CH₃ torsion in 3-fluoro-4-methylpyridine: the A–E splitting

The CH₃ group of 3-fluoro-4-methylpyridine (SMILES Cc1ccncc1F) turns about its C–C bond. In cm⁻¹, on 2π-periodic functions,

H = −5.39 d²/dφ² + V, V = 206(1 − cos 3φ)/2 − 6(1 − cos 6φ)/2.

V was fitted to MP2/def2-TZVP energies along a relaxed scan, and F = 5.39 comes from the reduced moment of inertia; the rounded numbers define H.

H mixes the waves exp(imφ) only within a class of m modulo 3. Let E_A and E_E be the lowest levels for m ≡ 0 and m ≡ 1, and bound δ = E_E − E_A. All claims are about this model, not about experiment.

Bounds, including derived ones, are rounded outwards (lower ones down, upper ones up). Widths, ratios and the difference of two Ritz values come from the printed numbers.

With c = cos 3φ, V = 97 − 103c + 6c² ≥ 0. The positive function exp(bc) has local energy Hψ/ψ = V + 48.51(bc − b²(1 − c²)). At b = 0.85 that is 61.95152 − 61.7665c + 41.04848c², least at c = 0.752, so by Barta's inequality both levels are at least 38.71.

In plane waves the diagonal is 5.39m² + 100, and m is coupled to m ± 3 by −51.5 and to m ± 6 by 1.5. For E_E keep the 3 waves m = −2, 1, 4, whose diagonal entries are 121.56, 105.39, 186.24. The lowest eigenvector of this block is about (0.554, 0.781, 0.289), and gives E_E ≤ 49.8.

Since V ≥ 0 and E_E ≤ 49.8, on the omitted waves H − E_E is at least the diagonal matrix 5.39m² − 49.8, which is 84.95 at m = −5, 214.31 at m = 7, 295.16 at m = −8 and 489.2 at m = 10, and larger beyond. Eliminating them (a Schur complement) therefore takes at most Σₘ H_am H_mb/(5.39m² − 49.8) from the block, as a matrix in a and b. The corners lose 51.5²/84.95 + 1.5²/295.16 = 31.229 at m = −2 and 51.5²/214.31 + 1.5²/489.2 = 12.380 at m = 4; the off-diagonal entries beside them lose −0.909 and −0.360, and the diagonal loses 0.0370 at m = 1. With 38.1 subtracted from its diagonal, the lowered block has the positive pivots 52.23, 18.25, 0.45. So E_E ≥ 38.1.

Keeping more waves of least |m| in each class gives:

waves | E_A | E_E | δ | width/final δ | time
1 | ≤ 100.0 | ≤ 105.4 | no bound | – | 2 ms
3 | [42.07, 48.01] | [38.1, 49.8] | [−10, 8] | 110 | 8 ms
5 | [44.582, 44.653] | [44.71, 44.91] | [0.05, 0.33] | 1.7 | 20 ms
7 | [44.59731, 44.59751] | [44.76584, 44.76670] | [0.1683, 0.1694] | 0.0065 | 30 ms
9 | [44.5973360, 44.5973361] | [44.7659669, 44.7659676] | [0.1686308, 0.1686316] | 4.7×10⁻⁶ | 50 ms

With 1 wave the omitted floor, 48.51 at |m| = 3, is not above the rounded upper bound 100, so E_A has no Schur bound. Barta's bound misses E_A by 5.9, or 35 times δ, and the Schur bound overtakes it with 3 waves. The two levels' brackets separate with 5 waves. The difference of two Ritz values is no bound: with 3 waves it is 1.8. For 3-fluoro-4-methylpyridine the splitting is 5.0554 to 5.0555 GHz, 0.0313 of the free rotor's value 5.39 cm⁻¹.

Changing one thing at a time:

change | waves | E_A | δ | lower end/0.1686308
CD₃ (F = 2.75) | 11 | [32.463, 32.464] | [0.005794, 0.005795] | 0.0344
CT₃ (F = 1.87) | 13 | [26.949, 26.950] | [0.0004795, 0.0004796] | 0.00284
cos 6φ term dropped | 9 | [46.612, 46.613] | [0.159553, 0.159562] | 0.946
coefficient 206 lowered to 180 | 9 | [41.172, 41.173] | [0.2576, 0.2577] | 1.53
coefficient 206 raised to 240 | 9 | [48.726, 48.727] | [0.09951, 0.09952] | 0.590

Without the term in cos 6φ H is Mathieu's operator with q = 206/48.51 ≈ 4.24655. The deep-well formula 291.06·√(2/π)·q^(3/4)·exp(−4√q) gives 0.1808, which is 1.13 times the certified 0.159553.

Gaps and ratios use the printed bounds unless stated. Intermediate decimals and uncertified values are each rounded from full precision. The final splitting is the row with 9 waves.